Moment hierarchy for a Kitaev–Γ-type model on a 1/4-depleted diamond lattice, K = (1, 1, 1, 1), Γ = −0.3

Spins 1/2 with Pauli matrices σ = (X, Y, Z) sit on an infinite diamond lattice with 1/4 of its sites removed. Its 3D cell has six sites (A1 to A4, B1, B2), and B2(0,0,−1) is B2 shifted by (0,0,−1) cells. Each cell's nine bonds form four symmetry classes:
class 1, K₁ = 1: x-bond A1–A2; y-bond A3–A4 (making dimers)
class 2, K₂ = 1: z-bond B1–B2 (making dimers)
class 3, K₃ = 1: x-bonds A3–B1, A4–B2(0,0,−1); y-bonds A1–B1, A2–B2(0,0,−1) (making three-site paths)
class 4, K₄ = 1: z-bonds A1–A4(0,1,0), A2–A3(1,0,0) (making dimers)
H = Σ K σᵞᵢσᵞⱼ + Γ Σ (σᵅᵢσᵝⱼ + σᵝᵢσᵅⱼ) counts each bond once, with Γ = −0.3. Here γ is the bond's own axis, and α and β are the other two. Bound the ground-state energy per site, e.

Bounds and proved ranges are rounded outwards (lower ends down, upper ends up). Gaps and percentages come from the printed numbers.

Let k₁, k₂, k₃, k₄ be the means of ⟨σᵞσᵞ⟩ over each class and g₁, g₂, g₃, g₄ those of ⟨σᵅσᵝ + σᵝσᵅ⟩ over each class. Then e = (1/3)k₁ + (1/6)k₂ + (2/3)k₃ + (1/3)k₄ − 0.1 g₁ − 0.05 g₂ − 0.2 g₃ − 0.1 g₄. A symmetry that permutes the bonds' axes permutes X, Y and Z with them, by a rotation that includes time reversal if the permutation is odd. One bond is diagonal in Bell states, with levels −1, −1, 1.6, 0.4. Term by term, e ≥ −(3/2) × 1 = −1.5000.

Any state bounds e from above. These repeat a unit along the given cell vectors, perhaps with commuting or disjoint gates on top, so that interval arithmetic can evaluate them on the infinite lattice.
optimized unit | repeated by | e ≤
twelve unentangled spins | (1,1,0) (1,−1,1) (0,0,1) | −0.8 + 10⁻⁶
twelve spins with 18 commuting gates exp(−iθSᶻSᶻ), one a bond, in local axes | (1,1,0) (1,−1,1) (0,0,1) | −0.8901
one 12-site cluster | (1,0,0) (1,−1,1) (0,1,1) | −0.8708
one 16-site and one 8-site cluster joined by six 4-site gates | (1,1,0) (1,−1,2) (1,−1,0) | −0.8944

The matrix ⟨P†Q⟩ over any list of operators is positive semidefinite in every state. A ground state averaged over symmetries keeps its energy, so entries can be equated under translations and 4 point operations, and many vanish or coincide by spin symmetries and time reversal. Optimizing over the remaining entries, or moments, is a semidefinite program, whose dual certificate is verified in interval arithmetic. Lists are centred on A1 and B1, with 1 included, and reach is the sum of an operator's sites' distances from the centre, in bonds. For example, with A1, A2, B1, A4(0,1,0) as sites 0 to 3, the matrix's real part includes
P \ Q | X₀ | X₁ | Y₃ | iZ₀Y₂ | iZ₀Z₁
X₀ | 1 | k₁ | ⟨X₀Y₃⟩ | k₃ | (1/2)g₁
X₁ | k₁ | 1 | ⟨X₁Y₃⟩ | 0 | (1/2)g₁
Y₃ | ⟨X₀Y₃⟩ | ⟨X₁Y₃⟩ | 1 | 0 | 0
iZ₀Y₂ | k₃ | 0 | 0 | 1 | ⟨Z₁Y₂⟩
iZ₀Z₁ | (1/2)g₁ | (1/2)g₁ | 0 | ⟨Z₁Y₂⟩ | 1

rung | operators added (how many at each centre) | moments | e ≥ | relative gap to −0.8944 | seconds
1 | X, Y, Z to reach 1 (12+12); H's own bond strings to reach 1 (9+9) | 24 | −1.0255 | 15% | <0.1
2 | X, Y, Z to reach 2 (30+30); H's own bond strings to reach 3 (27+27) | 353 | −1.0255 | 15% | 0.1
3 | other Pauli strings on bonds to reach 1 (18+18) | 353 | −0.9671 | 8.1% | 0.1
4 | products of spins two steps apart to reach 2 (81+81) | 1095 | −0.9520 | 6.4% | 0.7
5 | three-spin products to reach 2 (81+81) | 1095 | −0.9437 | 5.5% | 0.8
6 | H's own bond strings to reach 5 (63+63); other Pauli strings on bonds to reach 3 (54+54); three-spin products to reach 3 (243+243) | 3353 | −0.9230 | 3.2% | 12
Three-spin products live on connected triples.

Starting from rung 5's −0.9437, each group of operators is either dropped or extended by one shell, and the extensions' gains were used to choose rung 6:
operators | e ≥ if dropped | next reach (how many) | moments | e ≥ if extended
X, Y, Z | −0.9437 | 3 (63+63) | 2017 | −0.9411
H's own bond strings | −0.9493 | 5 (63+63) | 2626 | −0.9329
other Pauli strings on bonds | −0.9437 | 3 (54+54) | 1822 | −0.9392
products of spins two steps apart | −0.9529 | not run | – | –
three-spin products | −0.9520 | 3 (243+243) | 1822 | −0.9241
Dropping products of spins two steps apart costs most, 0.0092 or 19% of that rung's gap. Of the extensions that were run, that of three-spin products gains most, 0.0196 or 40% of that rung's gap. Adding other Pauli strings on bonds gained 0.0584 at first, but none of that is lost by dropping them now.

Rung 6 raises the −1.5000 found by hand to −0.9230, with a separate certificate that isn't printed. So −0.9230 ≤ e ≤ −0.8944, which is 0.0944 to 0.1230 below the unentangled state's −0.8. Diagonalizing 12 sites with periods (1,1,0) (1,−1,1) (0,0,1) gives an uncertified −0.9067. Minimizing and maximizing a mean under rung 5 and e ≤ −0.8944 bounds it too.
symmetry-averaged mean | rung 6, uncertified | best trial state | proved range
k₁ | −0.500 | −0.857 | −0.946 to 0.010
k₂ | −0.500 | −0.855 | −0.964 to 0.168
k₃ | −0.500 | −0.267 | not run
k₄ | −0.500 | −0.262 | not run
g₁ | 0.384 | 0.022 | not run
g₂ | 0.384 | 0.017 | not run
g₃ | 0.384 | 0.657 | not run
g₄ | 0.384 | 0.662 | −0.237 to 0.901

At other values of Γ, rung 5 and a state with commuting gates, its repeating unit and angles chosen afresh for each row, give these bounds, beside some of the rung's uncertified means:
Γ | e ≥ | e ≤ | relative gap | g₁ | g₂ | g₃ | g₄
−0.9 | −1.4024 | −1.4013 | 0.078% | 0.64 | 0.64 | 0.64 | 0.64
−0.7 | −1.2222 | −1.2131 | 0.75% | 0.56 | 0.56 | 0.56 | 0.56
−0.5 | −1.0662 | −1.0409 | 2.4% | 0.47 | 0.47 | 0.47 | 0.47
−0.1 | −0.8742 | −0.7681 | 14% | 0.11 | 0.11 | 0.11 | 0.11
0.1 | −0.8742 | −0.7681 | 14% | −0.11 | −0.11 | −0.11 | −0.11
0.5 | −1.0662 | −1.0409 | 2.4% | −0.47 | −0.47 | −0.47 | −0.47